Is there a complete gap above band 1 of a rectangular lattice with plane group p2mm?

An atom in the infinite continuum has H = −∇² + V with

V = 1.5 cos x − 0.8 cos y − cos x cos y.

The coordinates are the phases bᵢ·r of the cell's reciprocal basis, so ∇² = ∂x² + 2∂y², with energies in units of ħ²b₁²/2m. Reciprocal vectors G = (h, j) have integer entries, and |G|² = h² + 2j². Bound Δ = min E₂(k) − max E₁(k), over the whole Brillouin zone of the primitive cell.

Bounds are rounded outwards (lower ones down, upper ones up), and squared distances are rounded up. Percentages and bounds on Δ come from the printed numbers, unless marked “before rounding” or “by slope”.

Term by term V ≥ −(1.5×1 + 0.8×1 + 1×1) = −3.3, and subdividing the cell proves V ≥ v = −1.71. Treated as separate oscillators (uncertified), the wells give Δ ≈ 0.89.

well at (in units of π) | per primitive cell | V | curvatures κ | quanta √(2κ) | lowest level
(1, 1) | 1 | −1.70 | 0.400, 2.50 | 0.894, 2.24 | −0.13

Symmetry and time reversal leave 1/4 of the zone, a quadrilateral with corners Γ = (0, 0), X = (1/2, 0), Y = (0, 1/2) and S = (1/2, 1/2), where |k|² ≤ 3/4. Plane waves up to a cutoff give upper bounds. On the rest H(k) ≥ d(G) = (|G| − |k|max)² − 1.71. If every d exceeds 0.8, subtracting Σ V|G⟩⟨G|V/(d − 0.8) over them (Schur) gives a lower matrix, whose levels below 0.8 are lower bounds at every k. Where a coarse search puts the edges, the two matrices give:

G² up to | waves | least d | E₁ at S | E₂ at Y
4 | 11 | (√6 − 0.866)² − 1.71 ≈ 0.797 | ≤ −0.2355, no lower bound | ≤ −0.1365, no lower bound
11 | 27 | (√12 − 0.866)² − 1.71 ≈ 5.0 | [−0.2547, −0.2528] | [−0.1753, −0.1737]
22 | 51 | (√24 − 0.866)² − 1.71 ≈ 14.6 | [−0.2538897, −0.2538884] | [−0.1744949, −0.1744938]

With 51 waves, the symmetry points and corners show that Δ ≤ −0.1744 + 0.2539 = 0.0795:

k | levels for V = 0 | E₁ | E₂
Γ | 0, 1 (×2) | [−0.7290, −0.7289] | [0.7178, 0.7179]
X | 1/4 (×2) | [−0.7102, −0.7101] | [0.4311, 0.4312]
Y | 1/2 (×2) | [−0.2892, −0.2891] | [−0.1745, −0.1744]
S | 3/4 (×4) | [−0.2539, −0.2538] | [−0.1685, −0.1684]

In between, use that H(k) − |k|² is affine in k. Cut the domain into six cells and freeze the lowest state of each centre. Its energy is at least E₁ and convex in k, so the corners prove E₁ ≤ −0.2059:

corners | top Ritz value there
Γ, Y, (1/4, 1/4) | −0.7203, −0.2304, −0.5720
Γ, X, (1/4, 1/4) | −0.6719, −0.6422, −0.5955
(1/4, 1/4), Y, (1/4, 1/2) | −0.5775, −0.2262, −0.2312
(1/4, 1/4), (1/4, 1/2), (3/8, 3/8) | −0.5923, −0.2291, −0.4283
(1/4, 1/4), X, S | −0.5653, −0.7001, −0.2059
(3/8, 3/8), (1/4, 1/2), S | −0.4229, −0.2283, −0.2123

For E₂, cut the domain afresh, and in each cell add to the lower matrix a large multiple of the projector on the centre's lowest state. That has rank one, so the least eigenvalue μ is still at most E₂. For any point c, μ − |k − c|² is concave in k, so its least value at the corners bounds the whole cell. With rounded entries this gives E₂ ≥ −0.2222:

corners | μ there | c | squared distance to c | least difference
Γ, (0, 1/4), (1/4, 1/4) | 0.7123, 0.3805, 0.3910 | (0.1, 0.25) | 0.1350, 0.0100, 0.0225 | 0.3685
Γ, X, S | 0.6224, 0.4016, −0.2085 | S | 0.7500, 0.5000, 0 | −0.2085
(0, 1/4), Y, (1/4, 1/4) | 0.3801, −0.2222, 0.3883 | Y | 0.1250, 0, 0.1875 | −0.2222
(1/8, 3/8), Y, (1/4, 1/2) | 0.0364, −0.1999, −0.1939 | (0.11, 0.5) | 0.0315, 0.0121, 0.0196 | −0.2135
(1/4, 1/4), (1/8, 3/8), (1/4, 1/2) | 0.3877, 0.0536, −0.2115 | (1/4, 1/2) | 0.1250, 0.0469, 0 | −0.2115
(1/4, 1/4), (1/4, 1/2), S | 0.3855, −0.2084, −0.2000 | (0.36, 0.5) | 0.1371, 0.0121, 0.0196 | −0.2205

Conversely, E₁ ≥ −0.2538897 at S and E₂ ≤ −0.1744938 at Y, so Δ ≤ 0.0793959. The slack is the distance to that, as a share of its size. Now bisect the worst cell repeatedly, each half keeping its parent's bound if that is better. Here the corner values and distances aren't rounded. For comparison, the last column uses only that √(E + 1.71) has slope at most 1 in k, with at least as many cells.

cells | max E₁ ≤ | min E₂ ≥ | Δ ≥ | slack | time | Δ ≥, by slope
2 + 2 | −0.1050 | −0.2769 | −0.1719 | 317% | 9 ms | −1.7987
6 + 6 | −0.2059 | −0.2222 | −0.0163 | 121% | 33 ms | −0.9075
24 + 24 | −0.2352 | −0.2025 | 0.0327 | 59% | 0.1 s | −0.2551
100 + 100 | −0.2535 | −0.1780 | 0.0755 | 4.9% | 0.6 s | −0.0248
400 + 400 | −0.2538884 | −0.1744959 | 0.0793925 | 0.0043% | 2.9 s | 0.0526

So 0.0793925 ≤ Δ ≤ 0.0793959, and the gap is complete. Before rounding, the cutoff's uncertainty in the two levels behind the upper bound makes up 71% of this interval. Discarding the cells whose bounds rule them out puts the maximum within 0.0051 of S and the minimum within 0.049 of Y, up to symmetry, so the gap is indirect. The oscillator estimate is about 11 times the gap.

The same proof at other depths gives:

V scaled by | max E₁ | min E₂ | Δ
0.25 | [0.5168, 0.5169] | [0.3937, 0.3938] | [−0.1232, −0.1230]
0.5 | [0.2700, 0.2701] | [0.3184, 0.3185] | [0.0483, 0.0485]
0.75 | [0.0123, 0.0128] | [0.0875, 0.0877] | [0.0747, 0.0754]
1 | [−0.2538897, −0.2538884] | [−0.1744959, −0.1744938] | [0.0793925, 0.0793959]

The gap opens between 0.25 and 0.5 times this depth.